A ferromagnet with one antiferromagnetic bond on a graph of seven sites and eleven bonds

For spins ½, Dᵢⱼ = 1/4 − Sᵢ·Sⱼ projects a pair on its singlet. Up to which K is the polarized state, of energy 0, a ground state?
  (a) H = D₁₂ + D₁₃ + D₂₄ + D₂₅ + D₂₆ + D₃₅ + D₃₇ + D₄₆ + D₅₆ + D₆₇ − K·D₃₆
  (b) H = 4D₁₂ + 4D₁₃ + 4D₂₄ + D₂₅ + D₂₆ + D₃₅ + D₃₆ + 4D₃₇ + D₄₆ + D₆₇ − K·D₅₆
  (c) H = 4D₁₂ + 4D₁₃ + 3D₂₄ + 3D₂₅ + 3D₃₅ + 3D₃₆ + 3D₃₇ + 3D₄₆ + 4D₅₆ + 3D₆₇ − K·D₂₆
  (d) H = D₁₂ + D₁₃ + 4D₂₄ + D₂₅ + 2D₂₆ + 2D₃₆ + 4D₃₇ + 4D₄₆ + D₅₆ + 4D₆₇ − K·D₃₅

Bounds are rounded outwards (lower ones down, upper ones up).

(a) By the octopus inequality of Caputo, Liggett and Richthammer, a star of positive couplings obeys Σᵢ JᵢDₖᵢ ≥ Σ JᵢJⱼDᵢⱼ/ΣJ, summed over the pairs of its ends, just as a star of conductances equals a mesh. Remove sites 1, 4, 7, 2 and 5 in turn:
  D₁₂ + D₁₃ ≥ (1/2)D₂₃
  D₂₄ + D₄₆ ≥ (1/2)D₂₆, making (3/2)D₂₆
  D₃₇ + D₆₇ ≥ (1/2)D₃₆
  (1/2)D₂₃ + D₂₅ + (3/2)D₂₆ ≥ (1/6)D₃₅ + (1/4)D₃₆ + (1/2)D₅₆, making (7/6)D₃₅, (3/4)D₃₆ and (3/2)D₅₆
  (7/6)D₃₅ + (3/2)D₅₆ ≥ (21/32)D₃₆, making (45/32)D₃₆
So H ≥ (45/32 − K)D₃₆, whatever the number of flipped spins.

One flipped spin with amplitudes cᵢ has 2⟨ψ|Dᵢⱼ|ψ⟩ = (cᵢ − cⱼ)². Take the network's voltages, in reverse order: c₃ = 32, c₆ = 0,
  c₅ = (7c₃ + 9c₆)/16 = 14
  c₂ = (2c₅ + 3c₆ + c₃)/6 = 10
  c₇ = (c₃ + c₆)/2 = 16
  c₄ = (c₂ + c₆)/2 = 5
  c₁ = (c₂ + c₃)/2 = 21
Then 2⟨ψ|H|ψ⟩ = 11² + 11² + 5² + 4² + 10² + 18² + 16² + 5² + 14² + 16² − 32²K = 1440 − 1024K. The threshold is exactly K = 45/32 ≈ 1.4063.

Subtracting the mean of c leaves this unchanged, and makes the squared norm 2042 − 98²/7 = 670. At K = 2, then, the ground-state energy is at least 45/32 − 2 = −19/32 ≥ −0.5938 and at most (1440 − 2048)/(2·670) = −152/335 ≤ −0.4537. Numerically (uncertified) it is −0.491.

(b) Remove sites 1, 4, 7, 2 and 3 in turn:
  4D₁₂ + 4D₁₃ ≥ 2D₂₃
  4D₂₄ + D₄₆ ≥ (4/5)D₂₆, making (9/5)D₂₆
  4D₃₇ + D₆₇ ≥ (4/5)D₃₆, making (9/5)D₃₆
  2D₂₃ + D₂₅ + (9/5)D₂₆ ≥ (5/12)D₃₅ + (3/4)D₃₆ + (3/8)D₅₆, making (17/12)D₃₅ and (51/20)D₃₆
  (17/12)D₃₅ + (51/20)D₃₆ ≥ (51/56)D₅₆, making (9/7)D₅₆
So H ≥ (9/7 − K)D₅₆.

The voltages are c₅ = 14, c₆ = 0,
  c₃ = (5c₅ + 9c₆)/14 = 5
  c₂ = (5c₅ + 9c₆ + 10c₃)/24 = 5
  c₇ = (4c₃ + c₆)/5 = 4
  c₄ = (4c₂ + c₆)/5 = 4
  c₁ = (c₂ + c₃)/2 = 5
Then 2⟨ψ|H|ψ⟩ = 4·1² + 9² + 5² + 9² + 5² + 4·1² + 4² + 4² − 14²K = 252 − 196K. The threshold is exactly K = 9/7 ≈ 1.2857.

The squared norm becomes 303 − 37²/7 = 752/7. At K = 2, then, the ground-state energy is at least 9/7 − 2 = −5/7 ≥ −0.7143 and at most (252 − 392)/(2·(752/7)) = −245/376 ≤ −0.6515. Numerically it is −0.665.

(c) Remove sites 1, 4, 7, 3 and 5 in turn:
  4D₁₂ + 4D₁₃ ≥ 2D₂₃
  3D₂₄ + 3D₄₆ ≥ (3/2)D₂₆
  3D₃₇ + 3D₆₇ ≥ (3/2)D₃₆, making (9/2)D₃₆
  2D₂₃ + 3D₃₅ + (9/2)D₃₆ ≥ (12/19)D₂₅ + (18/19)D₂₆ + (27/19)D₅₆, making (69/19)D₂₅, (93/38)D₂₆ and (103/19)D₅₆
  (69/19)D₂₅ + (103/19)D₅₆ ≥ (7107/3268)D₂₆, making (795/172)D₂₆
So H ≥ (795/172 − K)D₂₆.

The voltages are c₂ = 172, c₆ = 0,
  c₅ = (69c₂ + 103c₆)/172 = 69
  c₃ = (6c₅ + 9c₆ + 4c₂)/19 = 58
  c₇ = (c₃ + c₆)/2 = 29
  c₄ = (c₂ + c₆)/2 = 86
  c₁ = (c₂ + c₃)/2 = 115
Then 2⟨ψ|H|ψ⟩ = 4·57² + 4·57² + 3·86² + 3·103² + 3·11² + 3·58² + 3·29² + 3·86² + 4·69² + 3·29² − 172²K = 136740 − 29584K. The threshold is exactly K = 795/172 ≈ 4.6221.

The squared norm becomes 59171 − 529²/7 = 134356/7. At K = 5, then, the ground-state energy is at least 795/172 − 5 = −65/172 ≥ −0.3780 and at most (136740 − 147920)/(2·(134356/7)) ≤ −0.2912. Numerically it is −0.297.

(d) Remove sites 1, 4, 7, 2 and 6 in turn:
  D₁₂ + D₁₃ ≥ (1/2)D₂₃
  4D₂₄ + 4D₄₆ ≥ 2D₂₆, making 4D₂₆
  4D₃₇ + 4D₆₇ ≥ 2D₃₆, making 4D₃₆
  (1/2)D₂₃ + D₂₅ + 4D₂₆ ≥ (1/11)D₃₅ + (4/11)D₃₆ + (8/11)D₅₆, making (48/11)D₃₆ and (19/11)D₅₆
  (48/11)D₃₆ + (19/11)D₅₆ ≥ (912/737)D₃₅, making (89/67)D₃₅
So H ≥ (89/67 − K)D₃₅.

The voltages are c₃ = 134, c₅ = 0,
  c₆ = (48c₃ + 19c₅)/67 = 96
  c₂ = (2c₅ + 8c₆ + c₃)/11 = 82
  c₇ = (c₃ + c₆)/2 = 115
  c₄ = (c₂ + c₆)/2 = 89
  c₁ = (c₂ + c₃)/2 = 108
Then 2⟨ψ|H|ψ⟩ = 26² + 26² + 4·7² + 82² + 2·14² + 2·38² + 4·19² + 4·7² + 96² + 4·19² − 134²K = 23852 − 17956K. The threshold is exactly K = 89/67 ≈ 1.3284.

The squared norm becomes 66706 − 624²/7 = 77566/7. At K = 2, then, the ground-state energy is at least 89/67 − 2 = −45/67 ≥ −0.6717 and at most (23852 − 35912)/(2·(77566/7)) ≤ −0.5441. Numerically it is −0.559.